Eleven impenetrable particles of unequal masses

Point particles of masses 2, 4, 6, 6, 3, 1, 6, 6, 1, 1 and 3 keep that order in a hard box of length 1. H = −Σ(1/mᵢ)∂ᵢ², and ψ vanishes at every contact, so this is a billiard in an 11-simplex. Bound its ground energy E, in units of π².

Bounds are rounded outwards (lower ones down, upper ones up). Percentages come from the printed bounds.

Equal masses m are free fermions with E = 506/m, and adding mass lowers E, so 253/3 ≤ E ≤ 506.

Let s₀, …, s₁₁ be the gaps. Their product φ is positive, and its local energy Hφ/φ, whose minimum is a lower bound (Barta), is 1/(s₀s₁) + 1/(2s₁s₂) + 1/(3s₂s₃) + 1/(3s₃s₄) + 2/(3s₄s₅) + 2/(s₅s₆) + 1/(3s₆s₇) + 1/(3s₇s₈) + 2/(s₈s₉) + 2/(s₉s₁₀) + 2/(3s₁₀s₁₁). Apply AM–GM with the weights (7, 3, 4, 3, 4, 8, 3, 3, 7, 6, 5)/53. The resulting monomial is least at s = (7, 10, 7, 7, 7, 12, 11, 6, 10, 13, 11, 5)/106, so π²E ≥ 8×53³/(5⁵·6¹²·7³⁵·8⁸·10²⁰·11²²·12¹⁹·13¹³·14⁷·15⁵·18⁹·24⁴)^(1/53), or E ≥ 124.6.

Dropping the kinetic energy of every (k + 1)-th particle turns it into a wall that may stand anywhere. A block between walls costs e/length², and by Hölder the blocks together cost at least (Σ∛e)³. Unequal blocks are triangles and tetrahedra, certified by finite elements. Their e and all cube roots are rounded down.

k | frozen particles | blocks' masses and e | cost
1 | 1, 3, 5, 7, 9, 11 | (4) 1/4; (6) 1/6; (1) 1; (6) 1/6; (1) 1 | (0.629 + 0.550 + 1 + 0.550 + 1)³ ≥ 51.85
1 | 2, 4, 6, 8, 10 | (2) 1/2; (6) 1/6; (3) 1/3; (6) 1/6; (1) 1; (3) 1/3 | (0.793 + 0.550 + 0.693 + 0.550 + 1 + 0.693)³ ≥ 78.34
2 | 1, 4, 7, 10 | (4, 6) 1.031; (3, 1) 3.111; (6, 1) 2.475; (3) 1/3 | (1.010 + 1.459 + 1.352 + 0.693)³ ≥ 91.97
2 | 2, 5, 8, 11 | (2) 1/2; (6, 6) 5/6; (1, 6) 2.475; (1, 1) 5 | (0.793 + 0.941 + 1.352 + 1.709)³ ≥ 110.2
2 | 3, 6, 9 | (2, 4) 1.821; (6, 3) 1.214; (6, 6) 5/6; (1, 3) 3.111 | (1.221 + 1.066 + 0.941 + 1.459)³ ≥ 102.9
3 | 1, 5, 9 | (4, 6, 6) 2.713; (1, 6, 6) 5.220; (1, 3) 3.111 | (1.394 + 1.734 + 1.459)³ ≥ 96.51
3 | 2, 6, 10 | (2) 1/2; (6, 6, 3) 3.054; (6, 6, 1) 5.220; (3) 1/3 | (0.793 + 1.450 + 1.734 + 0.693)³ ≥ 101.8
3 | 3, 7, 11 | (2, 4) 1.821; (6, 3, 1) 6.090; (6, 1, 1) 8.718 | (1.221 + 1.826 + 2.058)³ ≥ 133.0
3 | 4, 8 | (2, 4, 6) 4.058; (3, 1, 6) 5.925; (1, 1, 3) 10.12 | (1.595 + 1.809 + 2.163)³ ≥ 172.5

Each particle moves in k of its k + 1 rows, so E ≥ 51.85 + 78.34 ≥ 130.1, E ≥ (91.97 + 110.2 + 102.9)/2 ≥ 152.5 and E ≥ (96.51 + 101.8 + 133.0 + 172.5)/3 ≥ 167.9. From above, try Πsᵃ, with a power a for each gap.

gap | adjacent Σ1/m | a | Σ(1/m)/(2a − 1) | mean s
s₀ | 1/2 | 5/4 | 1/3 | 3.5/48 = 0.073
s₁ | 1/2 + 1/4 = 3/4 | 3/2 | 3/8 | 4/48 = 0.083
s₂ | 1/4 + 1/6 = 5/12 | 5/4 | 5/18 | 3.5/48 = 0.073
s₃ | 1/6 + 1/6 = 1/3 | 5/4 | 2/9 | 3.5/48 = 0.073
s₄ | 1/6 + 1/3 = 1/2 | 5/4 | 1/3 | 3.5/48 = 0.073
s₅ | 1/3 + 1 = 4/3 | 7/4 | 8/15 | 4.5/48 = 0.094
s₆ | 1 + 1/6 = 7/6 | 7/4 | 7/15 | 4.5/48 = 0.094
s₇ | 1/6 + 1/6 = 1/3 | 5/4 | 2/9 | 3.5/48 = 0.073
s₈ | 1/6 + 1 = 7/6 | 7/4 | 7/15 | 4.5/48 = 0.094
s₉ | 1 + 1 = 2 | 2 | 2/3 | 5/48 = 0.104
s₁₀ | 1 + 1/3 = 4/3 | 7/4 | 8/15 | 4.5/48 = 0.094
s₁₁ | 1/3 | 5/4 | 2/9 | 3.5/48 = 0.073

With Σ(2a + 1) = 48 and the fourth column's sum, Dirichlet's integral gives π²E ≤ 47×46×(335/72)/4. A polynomial factor improves on it:

degree | terms | E ≤ | excess over 172.5 | time
0 | 1 | 254.9 | 48% | 5 ms
1 | 12 | 248.8 | 44% | 6 ms
2 | 78 | 230.5 | 34% | 10 ms
3 | 364 | 224.6 | 30% | 0.3 s

So 172.5 ≤ E ≤ 224.6, where the lower bound is the cost of freezing particles 4 and 8, since each row is a bound by itself. The last trial state has the mean gaps (0.071, 0.082, 0.069, 0.065, 0.073, 0.099, 0.096, 0.065, 0.098, 0.116, 0.101, 0.065).